Ground-state energy in the plane of matter with the exponential repulsion exp(−7r)

Identical classical particles lie in the plane at mean density 1, with the pair energy v(r) = exp(−7r). Bound e₀, the infimum of the energy per particle e over all periodic configurations, with any cell and any number of particles in it.

Bounds are rounded outwards (lower ones down, upper ones up). Gaps come from the printed bounds.

The potential is a mixture of Gaussians, v = ∫ exp(−τr²) dμ with dμ = 3.5 exp(−12.25/τ) dτ/√(πτ³). Each is positive and has a positive transform, so it contributes at least the larger of 0 and [(π/τ) − 1]/2. So split v at τ = π into the narrow part s and the wide part w, with ŵ(k) = ∫₀^π (π/τ) exp(−π²k²/τ) dμ. Poisson summation gives
e = b + ½ Σ n s(r) + ½ Σ m ŵ(k),
where n is the mean number of partners at distance r, m ≥ 0 is the Bragg intensity at |k| > 0 (1 for each reciprocal vector of a lattice), and transforms use exp(−2πik·x). Both sums are nonnegative, as in Onsager's argument, so e₀ ≥ b = [ŵ(0) − w(0)]/2 ≈ (0.0064579 − 0.0052287)/2, which rounds down to 0.0006146.

Crystals, with both sums taken over all shells and their tails bounded:
crystal | first two r (n) | ½ Σ n s | first two k (m) | ½ Σ m ŵ | e, at most
triangular | 1.075 (6), 1.861 (6) | 0.000762 | 1.075 (6), 1.861 (6) | 0.000254 | 0.001631
square | 1 (4), 1.414 (4) | 0.001008 | 1 (4), 1.414 (4) | 0.000304 | 0.001927
kagome | 0.931 (4), 1.612 (4) | 0.0018092 | 0.62 (0.67), 1.075 (0.67) | 0.0005724 | 0.002997
honeycomb | 0.877 (3), 1.52 (6) | 0.0021352 | 0.76 (1.5), 1.316 (6) | 0.0005564 | 0.003307
Carried to more digits, the first has e ≤ 0.0016306481990.

The sums can't both be small. For any radial Schwartz function g, Σ n g(r) − Σ m ĝ(k) = ĝ(0) − g(0), so g ≤ s and ĝ ≥ −ŵ give Cohn and Kumar's bound e₀ ≥ b + [ĝ(0) − g(0)]/2. One shell, the same in r and k, satisfies this identity for every cubic in x = πr² times e⁻ˣ if 2x² − 9x + 6 = 0 and n = m = eˣ/(2x − 1). The larger root is x = 3.686, so r = 1.0832 and n = 6.260. A cubic can thus gain at most (6.260/2)(0.0002347 + 7.922×10⁻⁵), which rounds up to 0.000983. With x = πr² and y = πk², the transform takes x, x², x³ times e⁻ˣ to 1 − y, 2 − 4y + y², 6 − 18y + 9y² − y³ times e⁻ʸ. So
g = (0.003722 + 0.0014x + 0.001358x² − 0.000359x³) e⁻ˣ has
ĝ = (0.005684 − 0.00037y − 0.001873y² + 0.000359y³) e⁻ʸ.
Interval arithmetic proves both inequalities for this pair, which gains 0.000981: e₀ ≥ 0.001595.

Optimized polynomials, verified in the same way. Gaps are relative to the upper bound. The shells (uncertified) are the first with a weight over 0.001 in the relaxed optimum, the cheapest n, m ≥ 0 that obey Poisson's formula to that degree. No configuration need have them.
degree | r (n) | k (m) | lower bound | gap | seconds
3 | 1.083 (6.26) | 1.083 (6.26) | 0.0015971 | 2.1% | 0.08
7 | 1.075 (6.03), 1.92 (9.31) | 1.075 (6.03), 1.92 (9.31) | 0.00162731 | 0.20% | 0.09
11 | 1.075 (6.01), 1.884 (7.32) | 1.075 (6.01), 1.884 (7.32) | 0.00162964 | 0.062% | 0.1
19 | 1.075 (6), 1.861 (6) | 1.075 (6), 1.861 (6) | 0.00163064607 | 0.00013% | 0.3
31 | 1.075 (6), 1.861 (6) | 1.075 (6), 1.861 (6) | 0.0016306481945 | 2.8×10⁻⁷% | 0.6
So 0.0016306481945 ≤ e₀ ≤ 0.0016306481990.

With the g of degree 31, Σ n (s − g) is at most twice the gap of 4.5×10⁻¹² in any configuration at least as good as the best crystal here. For r ≤ 0.85, s − g ≥ 0.00072, so a particle averages at most 1.3×10⁻⁸ partners there, where an ideal gas has 2.3. For r ≤ 0.95, s − g ≥ 0.00014, so a particle averages at most 6.5×10⁻⁸ partners there, where an ideal gas has 2.8. For 1.25 ≤ r ≤ 1.55, s − g ≥ 2×10⁻⁵, so a particle averages at most 4.5×10⁻⁷ partners there, where an ideal gas has 2.6.